Proving Temple's hypothesis for ¹Σ⁺, ³Σ⁺ and ³Π in CH₃⁷⁺ (line with spacings R, 2R/3 and R, R = 1 bohr)

Two electrons move in the continuum around fixed nuclei: C, H(1), H(2) and H(3) lie on a line in that order, with spacings R, 2R/3 and R, where R = 1. In atomic units Ĥ = h₁ + h₂ + 1/r₁₂, with h = −∇²/2 − 6/r_C − 1/r_H(1) − 1/r_H(2) − 1/r_H(3). Energies omit the nuclear repulsion, 1/0.6667 + 1/1 + 6/1 + 1/1.6667 + 6/1.6667 + 6/2.6667 ≈ 14.950. The point group is C∞v, of whose rotations about the z axis only multiples of 45° are used to sort the states. In each of the sectors ¹Σ⁺ (totally symmetric), ³Σ⁺ and ³Π (transforming like x), the levels are E₀ ≤ E₁ ≤ …, with each multiplet counted once. How much repulsion must a bound on E₁ keep for Temple's inequality to bound E₀?

Bounds are rounded outwards (lower ones and ρ down, upper ones up). Gaps and widths come from the printed numbers, and the gaps are rounded up.

For a normalized ψ of K symmetrized correlated Gaussians, λ = ⟨Ĥ⟩ is an upper bound and r = (Ĥ − λ)ψ is the residual. If λ < ρ ≤ E₁, then (Ĥ − E₀)(Ĥ − ρ) ≥ 0, which gives Temple's E₀ ≥ λ − ‖r‖²/(ρ − λ). Even with half its kinetic energy, h is certified to stay above −42. So with T the electrons' kinetic energy and any s > 0, Ĥ + c ≥ (T + s)/2 for c = 84 + s/2. Dividing the product by Ĥ + c discounts the residual's short wavelengths, and gives the weighted bound E₀ ≥ λ − μ(ρ + c)/(ρ − λ) for a certified μ ≥ 2⟨r|(T + s)⁻¹|r⟩. Both norms are rounded up far enough to cover the rounding of λ.

The states of h below −2.54 are counted by the eigenvalues above 1 of its Birman–Schwinger kernel. Expanding that in 1540 Sturmians, with a bound on the rest, shows that eigenvalue number 19 is at most 0.965, so there are only 18: 8×σ + 4×π + δ. Gaussian orbitals |i⟩ approximate those, and 6×σ + 3×π + δ more, marked °, allow for correlation. Bounds on their residuals prove h ≥ Σ eᵢ|i⟩⟨i| − 2.54(1 − P), where P projects on all 32. These are the main ones used below, with their radius about the centre of charge, their mean inverse distance from each kind of centre (which shows where they sit) and their e:

orbital | √⟨r²⟩ | ⟨1/r_C⟩ | ⟨1/r_H(1)⟩ | ⟨1/r_H(2)⟩ | ⟨1/r_H(3)⟩ | e
1σ | 0.654 | 6.00 | 1.01 | 0.60 | 0.38 | −19.987
2σ | 0.756 | 1.36 | 1.89 | 1.09 | 0.53 | −7.540
1π | 1.00 | 1.53 | 0.92 | 0.60 | 0.38 | −6.338
3σ | 1.34 | 1.56 | 0.67 | 0.47 | 0.32 | −5.935
4σ | 1.3 | 0.91 | 1.14 | 1.56 | 0.90 | −5.121
2π | 1.5 | 0.78 | 0.89 | 0.80 | 0.53 | −3.955
5σ | 1.8 | 0.70 | 0.97 | 0.73 | 0.65 | −3.765
6σ | 2.0 | 0.68 | 0.71 | 0.76 | 1.06 | −3.279
3π | 2.1 | 0.73 | 0.56 | 0.43 | 0.31 | −3.203
7σ | 2.5 | 0.73 | 0.43 | 0.34 | 0.26 | −2.983
4π | 2.2 | 0.55 | 0.58 | 0.63 | 0.61 | −2.649
5π° | 1.8 | 1.18 | 0.67 | 0.48 | 0.34 | −1.599
10σ° | 1.7 | 1.12 | 1.14 | 0.89 | 0.54 | −1.232
11σ° | 1.8 | 1.29 | 0.87 | 0.55 | 0.35 | −1.022
6π° | 1.2 | 1.68 | 1.06 | 0.63 | 0.40 | −0.782
13σ° | 0.81 | 3.82 | 1.49 | 0.90 | 0.44 | 5.680
7π° | 0.83 | 4.00 | 0.99 | 0.60 | 0.38 | 7.292
14σ° | 0.81 | 9.02 | 0.96 | 0.59 | 0.37 | 13.106

Without repulsion a configuration has its bare energy, the sum of its e. A state with an electron outside P is only known to lie above −19.987 − 2.54 = −22.527, a ceiling on every bound from these orbitals. Bazley's projection restores part of the repulsion: by Cauchy–Schwarz, 1/r₁₂ is at least the operator that is (Q r₁₂ Q)⁻¹ on a set Q of configurations and 0 elsewhere, so that replacement lowers every level. A bound is set either by an eigenvalue of the matrix inside Q or by something left outside. Q starts from the lowest two configurations. Each later step adds the lowest one outside if that holds the bound down, and otherwise the one that gains most at that step. The first few give a certificate: with their bare energies D on a diagonal and a rounded matrix M ≥ Q r₁₂ Q, completing squares in D + M⁻¹ − x leaves as many negative ones as there are eigenvalues below x. That is done with the exact M⁻¹ and shown rounded, without terms under 0.0005, and rounding M and x can leave it a little below the table's row for the same configurations. The conclusions use each table's last row, and not these short certificates. Each table also shows how far below λ the two bounds on E₀ fall with that ρ, rounded up.

¹Σ⁺ has 14·15/2 (σ⊗σ) + 7·8/2 (π⊗π) + 2·3/2 (δ⊗δ) = 136 configurations. With K = 128 (15 s), λ = −36.3676025, ‖r‖² = 6.05, s = 20, c = 94 and μ = 2.27×10⁻⁶.

added to Q | its bare energy | ρ set by | ρ | ρ − λ | Temple gap | weighted gap
nothing |  | 1σ 2σ | −27.527 | 8.8406025 | 0.685 | 0.0000171
(1σ)² | −19.987 − 19.987 = −39.974 | 1σ 2σ | −27.527 | 8.8406025 | 0.685 | 0.0000171
1σ 2σ | −19.987 − 7.540 = −27.527 | Q's matrix | −26.499 | 9.8686025 | 0.614 | 0.0000156
1σ 4σ | −19.987 − 5.121 = −25.108 | Q's matrix | −26.449 | 9.9186025 | 0.610 | 0.0000155
1σ 6σ | −19.987 − 3.279 = −23.266 | Q's matrix | −26.429 | 9.9386025 | 0.609 | 0.0000155
1σ 10σ° | −19.987 − 1.232 = −21.219 | Q's matrix | −26.402 | 9.9656025 | 0.608 | 0.0000154
1σ 13σ° | −19.987 + 5.680 = −14.307 | Q's matrix | −26.377 | 9.9906025 | 0.606 | 0.0000154
all 136 |  | Q's matrix | −26.318 | 10.0496025 | 0.603 | 0.0000153

Dropping the repulsion already gives ρ > λ. For the first three, with x = −26.451:

rows of M | rows of M⁻¹, to four decimals | diagonal of D + M⁻¹ − x
0.366  −0.064  −0.037 | 2.7803  0.2140  0.1051 | −10.7427
−0.064  0.987  −0.317 | 0.2140  1.0974  0.2191 | 0.0214
−0.037  −0.317  1.624 | 0.1051  0.2191  0.6609 | 2.0039

The quadratic form is about −10.743(v₁ − 0.020v₂ − 0.010v₃)² + 2.005(v₃ + 0.110v₂)² + 0.0013v₂². Outside Q nothing is below 1σ 3σ at −25.922, so E₁ ≥ −26.451, against the table's −26.449.

³Σ⁺ has 14·13/2 (σ⊗σ) + 7·6/2 (π⊗π) + 2·1/2 (δ⊗δ) = 113 configurations. With K = 256 (42 s), λ = −26.404995, ‖r‖² = 5.08, s = 20, c = 94 and μ = 1.18×10⁻⁵.

added to Q | its bare energy | ρ set by | ρ | ρ − λ | Temple gap | weighted gap
nothing |  | 1σ 3σ | −25.922 | 0.482995 | 10.6 | 0.001664
1σ 2σ | −19.987 − 7.540 = −27.527 | 1σ 3σ | −25.922 | 0.482995 | 10.6 | 0.001664
1σ 3σ | −19.987 − 5.935 = −25.922 | 1σ 4σ | −25.108 | 1.296995 | 3.92 | 0.000627
1σ 4σ | −19.987 − 5.121 = −25.108 | Q's matrix | −24.869 | 1.535995 | 3.31 | 0.000532
1σ 7σ | −19.987 − 2.983 = −22.970 | Q's matrix | −24.836 | 1.568995 | 3.24 | 0.000521
1σ 11σ° | −19.987 − 1.022 = −21.009 | Q's matrix | −24.801 | 1.603995 | 3.17 | 0.000510
1σ 14σ° | −19.987 + 13.106 = −6.881 | Q's matrix | −24.789 | 1.615995 | 3.15 | 0.000506
all 113 |  | Q's matrix | −24.734 | 1.670995 | 3.05 | 0.000490

Dropping the repulsion already gives ρ > λ. For the first three, with x = −24.87:

rows of M | rows of M⁻¹, to four decimals | diagonal of D + M⁻¹ − x
1.016  −0.065  −0.298 | 1.0447  0.0722  0.1904 | −1.6123
−0.065  0.956  −0.006 | 0.0722  1.0510  0.0170 | −0.0010
−0.298  −0.006  1.637 | 0.1904  0.0170  0.6456 | 0.4076

The quadratic form is about −1.612(v₁ − 0.045v₂ − 0.118v₃)² + 0.430(v₃ + 0.059v₂)² + 0.0008v₂². Outside Q nothing is below 1σ 5σ at −23.752, so E₁ ≥ −24.87, against the table's −24.869.

³Π has 14·7 (σ⊗π) + 7·2 (π⊗δ) = 112 configurations. With K = 256 (78 s), λ = −25.008123, ‖r‖² = 7.01, s = 20, c = 94 and μ = 1.96×10⁻⁵. This ψ also reaches ³Φ, which Bazley's bound puts above −22.527.

added to Q | its bare energy | ρ set by | ρ | ρ − λ | Temple gap | weighted gap
nothing |  | 1σ 2π | −23.942 | 1.066123 | 6.58 | 0.001288
1σ 1π | −19.987 − 6.338 = −26.325 | 1σ 2π | −23.942 | 1.066123 | 6.58 | 0.001288
1σ 2π | −19.987 − 3.955 = −23.942 | Q's matrix | −23.300 | 1.708123 | 4.11 | 0.000812
1σ 4π | −19.987 − 2.649 = −22.636 | Q's matrix | −23.282 | 1.726123 | 4.07 | 0.000803
1σ 5π° | −19.987 − 1.599 = −21.586 | Q's matrix | −23.267 | 1.741123 | 4.03 | 0.000797
1σ 6π° | −19.987 − 0.782 = −20.769 | Q's matrix | −23.249 | 1.759123 | 3.99 | 0.000789
1σ 7π° | −19.987 + 7.292 = −12.695 | Q's matrix | −23.245 | 1.763123 | 3.98 | 0.000787
all 112 |  | Q's matrix | −23.234 | 1.774123 | 3.96 | 0.000782

Dropping the repulsion already gives ρ > λ. For the first three, with x = −23.283:

rows of M | rows of M⁻¹, to four decimals | diagonal of D + M⁻¹ − x
0.877  −0.169  −0.057 | 1.1696  0.1350  0.0510 | −1.8724
−0.169  1.610  −0.386 | 0.1350  0.6624  0.1130 | 0.0034
−0.057  −0.386  2.331 | 0.0510  0.1130  0.4490 | 1.0960

The quadratic form is about −1.872(v₁ − 0.072v₂ − 0.027v₃)² + 1.097(v₃ + 0.106v₂)² + 0.0007v₂². Outside Q nothing is below 1σ 3π at −23.190, so E₁ ≥ −23.283, against the table's −23.282.

Below, E₀ is enclosed by λ and the smallest gap. Separate Ritz calculations bound E₁ from above. The width of E₀'s enclosure is given relative to the ionization energy (the ion's ground energy, from a separate trial function, less this level's upper bound: −19.979 + 36.367 = 16.388 for ¹Σ⁺, −19.979 + 26.404 = 6.425 for ³Σ⁺, −19.979 + 25.008 = 5.029 for ³Π).

sector | leading configurations of E₀ → E₁ (uncertified) | E₀ | width | E₁ | E₁ − E₀
¹Σ⁺ | (1σ)² (99%) → 1σ 2σ (95%) | [−36.3676178, −36.3676025] | 0.000093% | [−26.318, −26.276] | [10.049, 10.092]
³Σ⁺ | 1σ 2σ (97%) → 1σ 3σ (97%) | [−26.405485, −26.404995] | 0.0076% | [−24.734, −24.714] | [1.670, 1.692]
³Π | 1σ 1π (97%) → 1σ 2π (96%) | [−25.008905, −25.008123] | 0.016% | [−23.234, −23.198] | [1.774, 1.811]

The second Ritz value of ψ's Gaussians, −26.114 in ¹Σ⁺ and −24.711 in ³Σ⁺, is above E₁ and would be a false ρ. The lowest triplet is ³Σ⁺, as the same methods give ³Π ≥ −25.008905, ³Δ ≥ −22.754 and at least −22.527 in every other sector.